¹²B in the p3/2–p1/2 shell model with a Gaussian force, spin 0

¹²B is modelled as three protons and five neutrons outside an inert ⁴He core, in the finite basis of the orbits 0p3/2 and 0p1/2 at ε = 0 and 3 MeV. They interact only through the force v exp(−r₁₂²/b²), for oscillator orbitals of length b, with v = −36, −24, 12 and 60 MeV in triplet-even, singlet-even, triplet-odd and singlet-odd states. Bound E, the lowest of the 4 levels with spin I = 0.

Bounds are rounded outwards (lower ones down, upper ones up). Gaps come from the printed numbers.

Diagonal elements of the interaction V, in MeV:
p3/2–p3/2, J = 0…3: −2.48, −0.43, −0.34, −3.85
p3/2–p1/2, J = 1, 2: −3.51, −3.85 (T = 0) and 0.77, −1.45 (T = 1)
p1/2–p1/2, J = 0, 1: −0.86, −2.22
Between J = 0 pairs in p3/2, p1/2, V ≈ [−2.48, −2.30; −2.30, −0.86].

Average over all determinants of protons (p3/2)³, neutrons (p3/2)⁴ (p1/2)¹. Pair counts times means of the unrounded V, isospin 0 then 1, are 7.5·(−2.8226) + 13.5·(−0.6985) for p3/2–p3/2 and 1.5·(−3.7207) + 5.5·(−0.6201) for p3/2–p1/2. With Σε = 3, this centroid, taken without regard to spin, is −36.59.

H is the sum over 28 pairs of V + (ε₁ + ε₂)/7, whose lowest eigenvalues, with their (J, T), are at least −5.879 (1, 0), −3.852 (0, 1), −3.850 (3, 0) and −3.421 (2, 0). So E ≥ 28·(−5.879) ≥ −164.62. By Yang's bound one pair state holds at most 8·6/(2·12) = 2 pairs, so filling the multiplets gives E ≥ 6·(−5.879) + 6·(−3.852) + 14·(−3.850) + 2·(−3.421) ≥ −119.13.

Minimizing ⟨H⟩ over two-body density matrices that obey necessary conditions gives a lower bound. Coupled to good angular momentum, the matrix has 15 entries, with ⟨I²⟩ = 0 and ⟨T²⟩ ≥ 2. D, Q and G require ⟨O†O⟩ ≥ 0 for O = aa, a†a† and a†a, and T1 and T2 require ⟨O†O + OO†⟩ ≥ 0 for a†a†a† and a†a†a, in blocks labelled by the rank and isospin of O. Where a row's optimum clearly violates a block not yet imposed, one is named. The last row gives up isospin averaging, to fix exactly Z = 3 valence protons.
conditions | blocks, largest size | E ≥ | gap | violated eigenvalue | time
D | 6, 3 | −97.253 | 1913% | G(1, 0): −2.3 | 20 ms
DQ | 12, 3 | −48.874 | 308% | G(1, 0): −0.26 | 20 ms
DG | 14, 4 | −47.973 | 278% | Q(1, 0): −0.10 | 40 ms
DQG | 20, 4 | −44.948 | 177% | T2(1/2, 1/2): −0.086 | 30 ms
+T1 | 27, 5 | −44.663 | 168% | T2(1/2, 1/2): −0.032 | 60 ms
+T2 | 36, 17 | −44.476 | 162% | – | 80 ms
+sharp Z | 40, 33 | −39.606 | 0.10% | – | 0.2 s
From above, diagonalization (28 states, 30 ms) gives −39.603. So −39.606 ≤ E ≤ −39.603 MeV, with the lower bound from the +sharp Z row, whose own certificate isn't printed. Gaps to that upper bound are shares of 3.013 MeV, the trial state's gain below the centroid.

In the trial state, the DQG certificate's squares make up its gap of 5.345 MeV (G 99%, Q 1%). Of its 8 G blocks, these matter most. Listed, from unrounded values, are the lowest eigenvalue at the DQ optimum, the MeV lost if the block is dropped, its squares' value in the trial state, and the main transitions in its leading square (where that is well determined).
block | eigenvalue | loss | value | transitions
(1, 0) | −0.26 | 3.9 | 4.87 | –
(2, 0) | 0.10 | 0.069 | 0.40 | 74% p1/2→p3/2, 25% p3/2→p1/2

The orbits' occupations (uncertified), and the number of pairs in the fullest J = 0 isotriplet:
optimum | p3/2 | p1/2 | pairs
DQ | 5.92 | 2.08 | 2.41
DQG | 6.27 | 1.73 | 2.62
+T1 | 6.05 | 1.95 | 2.32
+T2 | 6.05 | 1.95 | 2.37
diagonalization | 5.87 | 2.13 | 2.27

With ⟨H⟩ ≤ −39.6 added, the last rung proves that the lowest state has, on average, 5.86 to 5.90 nucleons in p3/2 and 2.10 to 2.14 in p1/2. So p3/2 holds at least 1.10 fewer than the 7 of simple filling.